Ground-state bootstrap of a loop of three Josephson junctions

Superconducting islands 1 and 2 and the ground, 0, are joined by the junctions 1–0, 1–2 (two pairs at a time) and 2–0 (area 0.5). A junction of the default area, 1, has capacitance C and Josephson energy 10, in units of e²/2C. A further capacitance 2C joins 1–2. H = 4nᵀc⁻¹n + V, where c is the capacitance matrix in units of C, nⱼ = −i ∂/∂φⱼ counts Cooper pairs, with no cut-off, and
  V = −10 cos φ₁ − 5 cos φ₂ − 10 cos(2φ₁ − 2φ₂).
Bound the ground energy E₀ on both sides.

Bounds, including derived ones, are rounded outwards (lower ones down, upper ones up). Gaps and growth factors come from the printed numbers.

Here c = [4, −3; −3, 3.5], so the charging energy is 2.8n₁² + 4.8n₁n₂ + 3.2n₂². The ground state is invariant under (φ₁, φ₂) → (−φ₁, −φ₂). For an angle θ, write i[H, θ] = 2κm with [θ, m] = i, and V′ = i[m, V]. The stationarity of m sin tθ is the recursion 2κt⟨m cos tθ m⟩ = ⟨V′ sin tθ⟩ − ½κt³⟨cos tθ⟩. For instance, at t = 1:
  θ = 2φ₁ − 2φ₂: κ = 4.8, m = (n₁ − 2n₂)/6, V′ = (5 sin φ₁ − 5 sin φ₂ + 30 sin(2φ₁ − 2φ₂))/3
    ⟨m cos θ m⟩ = (150 + 25⟨cos(2φ₁ − φ₂)⟩ + 25⟨cos(φ₁ − 2φ₂)⟩ − 72⟨cos(2φ₁ − 2φ₂)⟩ − 25⟨cos(3φ₁ − 2φ₂)⟩ − 25⟨cos(2φ₁ − 3φ₂)⟩ − 150⟨cos(4φ₁ − 4φ₂)⟩)/288
  θ = φ₁: κ = 2.8, m = (7n₁ + 6n₂)/7, V′ = (70 sin φ₁ + 30 sin φ₂ + 20 sin(2φ₁ − 2φ₂))/7
    ⟨m cos θ m⟩ = (175 − 49⟨cos φ₁⟩ − 175⟨cos 2φ₁⟩ − 75⟨cos(φ₁ + φ₂)⟩ + 75⟨cos(φ₁ − φ₂)⟩ + 50⟨cos(φ₁ − 2φ₂)⟩ − 50⟨cos(3φ₁ − 2φ₂)⟩)/196
  θ = φ₂: κ = 3.2, m = 0.75n₁ + n₂, V′ = 7.5 sin φ₁ + 5 sin φ₂ − 5 sin(2φ₁ − 2φ₂)
    ⟨m cos θ m⟩ = (50 − 32⟨cos φ₂⟩ − 75⟨cos(φ₁ + φ₂)⟩ + 75⟨cos(φ₁ − φ₂)⟩ − 50⟨cos 2φ₂⟩ + 50⟨cos(2φ₁ − φ₂)⟩ − 50⟨cos(2φ₁ − 3φ₂)⟩)/128

For a real periodic F, H is the local energy ε = (H exp F)/exp F plus a positive form in the operators ∂ⱼ − ∂ⱼF. Take
  F = cos φ₁ + 0.5 cos φ₂ + 0.9 cos(2φ₁ − 2φ₂)
  ∂₁F = −sin φ₁ − 1.8 sin(2φ₁ − 2φ₂)
  ∂₂F = −0.5 sin φ₂ + 1.8 sin(2φ₁ − 2φ₂)
  ε = −3.744 − 7.2 cos φ₁ − 3.4 cos φ₂ + 1.4 cos 2φ₁ + 1.2 cos(φ₁ + φ₂) − 1.2 cos(φ₁ − φ₂) + 0.4 cos 2φ₂ − 0.72 cos(2φ₁ − φ₂) − 0.72 cos(φ₁ − 2φ₂) − 5.68 cos(2φ₁ − 2φ₂) + 0.72 cos(3φ₁ − 2φ₂) + 0.72 cos(2φ₁ − 3φ₂) + 1.944 cos(4φ₁ − 4φ₂)
A sum of squares proves ε ≥ −16.84, so E₀ ≥ −16.84. With more harmonics,
  F = 1.37 cos φ₁ + 0.6 cos φ₂ − 0.06 cos 2φ₁ − 0.04 cos(φ₁ + φ₂) + 2.79 cos(φ₁ − φ₂) + 0.24 cos(2φ₁ − 2φ₂) − 0.01 cos(4φ₁ − 4φ₂)
  ε = −8.04212 − 6.90848 cos φ₁ − 4.32396 cos φ₂ + 2.0003 cos 2φ₁ + 1.67472 cos(φ₁ + φ₂) − 0.2568 cos(φ₁ − φ₂) + 0.5544 cos 2φ₂ − 0.46032 cos 3φ₁ − 0.45776 cos(2φ₁ + φ₂) + 1.47132 cos(2φ₁ − φ₂) − 0.1344 cos(φ₁ + 2φ₂) + 1.07616 cos(φ₁ − 2φ₂) + 0.02016 cos 4φ₁ + 0.02496 cos(3φ₁ + φ₂) − 0.12624 cos(3φ₁ − φ₂) + 0.00864 cos(2φ₁ + 2φ₂) − 4.1545 cos(2φ₁ − 2φ₂) − 0.00768 cos(φ₁ − 3φ₂) + 0.26304 cos(3φ₁ − 2φ₂) + 0.2304 cos(2φ₁ − 3φ₂) − 0.02304 cos(4φ₁ − 2φ₂) + 1.74096 cos(3φ₁ − 3φ₂) − 0.00192 cos(2φ₁ − 4φ₂) + 0.0192 cos(4φ₁ − 3φ₂) + 0.02192 cos(3φ₁ − 4φ₂) − 0.00064 cos(5φ₁ − 3φ₂) − 0.05376 cos(4φ₁ − 4φ₂) + 0.00064 cos(3φ₁ − 5φ₂) − 0.02192 cos(5φ₁ − 4φ₂) − 0.0192 cos(4φ₁ − 5φ₂) + 0.00192 cos(6φ₁ − 4φ₂) − 0.13392 cos(5φ₁ − 5φ₂) − 0.02304 cos(6φ₁ − 6φ₂) + 0.00096 cos(8φ₁ − 8φ₂)
Now ε ≥ −16.17, so E₀ ≥ −16.17.

At level L, an operator O combines products of up to L of V's exponentials, and of up to L − 1 with one nⱼ. Every state has ⟨O†O⟩ ≥ 0, and the ground state is stationary and has ⟨O†[H, O]⟩ ≥ 0 too. The least and greatest ⟨H⟩ that they allow bound E₀, by exactly checked semidefinite duals. The gap is from the lower bound to the best trial energy, relative to the zero-point energy, E₀ − min V ≈ 9.07.

L | operators | lower, from ⟨O†O⟩ alone | lower | upper | gap | seconds
1 | 9 | −16.80 | −16.65 | none | 0.079 | 0.07
2 | 39 | −15.946 | −15.9346 | −7.28 | 3.5×10⁻⁴ | 0.6
3 | 103 | −15.9334 | −15.93157 | −8.17 | 1.4×10⁻⁵ | 15

Trial states give E₀ ≤ −11.05 (a product state) and E₀ ≤ −15.93144 (all |nⱼ| ≤ 15). With constraints left out at level 2:

restriction | lower | distance from the best trial energy grows by
only multiples of one term's angle | −15.946 | ×4.6
⟨O†[H, O]⟩ ≥ 0 only at level 1, stationarity kept | −15.945 | ×4.3
no product of two exponentials | −15.980 | ×15
no new operator uses 2φ₁ − 2φ₂ | −15.944 | ×4.0
no new operator uses φ₁ | −15.955 | ×7.5

The constraints bound other means too. The last two columns are uncertified.

mean of | certified at level 2, with ⟨H⟩ ≤ the trial energy | an optimum of ⟨O†O⟩ ≥ 0 at level 1 | product state
cos φ₁ | [0.84283, 0.84376] | 0.84 | 0.88
cos(2φ₁ − 2φ₂) | [0.76375, 0.76469] | 0.77 | 0.33
cos φ₂ | [0.8233, 0.8247] | 0.83 | 0.85
n₁² | [2.1922, 2.2001] | 1.74 | 0.98
n₁n₂ | [−1.6874, −1.6798] | −1.31 | 0 within 10⁻⁴
n₂² | [1.9328, 1.9407] | 1.52 | 0.80

O = −sin φ₁ − 0.5 sin φ₂ has zero mean, ⟨O[H, O]⟩ ≤ 4.443 and ⟨O²⟩ ≥ 0.52, so E₁ − E₀ ≤ 8.545 (diagonalization gives 7.675). The harmonic approximation min V + ½Σω, with min V ≈ −25 and ω ≈ 8.94, 10.20, gives −15.43, which is provably too high.